Barta's bound for the Heisenberg model on a 9-site fragment of the square lattice

For 9 spins 1/2, H = Σ Sᵢ·Sⱼ over 11 bonds: 1–2, 1–3, 2–4, 3–4, 3–6, 4–5, 4–7, 5–8, 6–7, 6–9, 7–8. Bound the lowest energy E with total Sᶻ = 1/2, and the step from E to the lowest energy with Sᶻ = 3/2.

Bounds are rounded outwards (lower ones down, upper ones up) unless marked “about”. Errors and the step's range come from the printed bounds.

Rotating the sublattice {1,4,6,8} by π about z (Marshall) makes every exchange element −1/2, so E ≥ min Hψ/ψ for any ψ > 0 on the 126 configurations with 4 spins down. By Lieb–Mattis the ground state has spin (5 − 4)/2 = 1/2, so E is its energy. If a counts antiparallel bonds, ψ = 1 has Hψ/ψ = 2.75 − a. As a is at most 11 and averages 11×2×4×5/(9×8) = 55/9, −8.25 ≤ E ≤ −3.361.

Take ψ = tᵃ with t = 1.32. Exchanging an antiparallel bond's spins adds −½t^(the change in a) to the diagonal energy. The worst configuration at each a:
a | configurations | down spins of the worst | Hψ/ψ
11 | 1 | {1,4,6,8} | −2.75 − ½(3t⁻² + 2t⁻³ + 4t⁻⁴ + 2t⁻⁵) ≥ −4.954
10 | 1 | {2,3,5,7} | −2.25 − ½(4t⁻² + 2t⁻³ + 2t⁻⁴ + 2t⁻⁵) ≥ −4.412
9 | 5 | {1,4,5,6} | −1.75 − ½(t² + t⁻¹ + 4t⁻² + 2t⁻³ + t⁻⁴) ≥ −4.748
8 | 16 | {1,5,6,7} | −1.25 − ½(t + 4 + 2t⁻¹ + t⁻²) ≥ −4.955
7 | 20 | {2,4,5,6} | −0.75 − ½(2t² + 2t + 3t⁻²) ≥ −4.674
6 | 39 | {1,3,6,8} | −0.25 − ½(t⁵ + t² + 3 + t⁻¹) ≥ −5.004
5 | 30 | {3,4,6,7} | 0.25 − ½(2t³ + 3t²) ≥ −4.664
4 | 10 | {1,2,5,8} | 0.75 − ½(2t³ + 2t²) ≥ −3.293
3 | 4 | {1,3,6,9} | 1.25 − ½(t⁵ + t⁴ + t²) ≥ −3.143
So E ≥ −5.004. Raising t worsens the row a = 6, and lowering it a = 8. Numerically, those values of a hold 12% and 24% of the true state's weight.

For comparison, H is the sum of the stars of 2, 3 and 4 bonds around {1,4,6,8}, with the minima −(2 + 2)/4, −(3 + 2)/4 and −(4 + 2)/4, so E ≥ −2×1 − 1.25 − 1.5 = −4.75.

The eigenvector certifies −4.47515 ≤ E ≤ −4.47514. Barta's and Rayleigh's bounds, each optimized, with parameters counted after symmetry and errors relative to that upper end:
  tᵃ (1 parameter): −4.973 (11%) and −4.261 (4.8%)
  a factor per bond and site (11 parameters): −4.700 (5.0%) and −4.416 (1.3%)
  + pairs at distance 2 (19 parameters): −4.586 (2.5%) and −4.462 (0.29%)
  + all pairs (20 parameters): −4.584 (2.4%) and −4.463 (0.27%)
Rayleigh's best t is about 1.443, and at its unrounded value Barta's bound is about −6.3.

With 3 spins down, such functions give [−3.696, −3.5631]. So by them alone the step lies between −3.696 + 4.463 = 0.767 and −3.5631 + 4.584 = 1.0209. That sector's eigenvector certifies [−3.57057, −3.57056], and the two eigenvectors narrow the difference to [0.90457, 0.90459].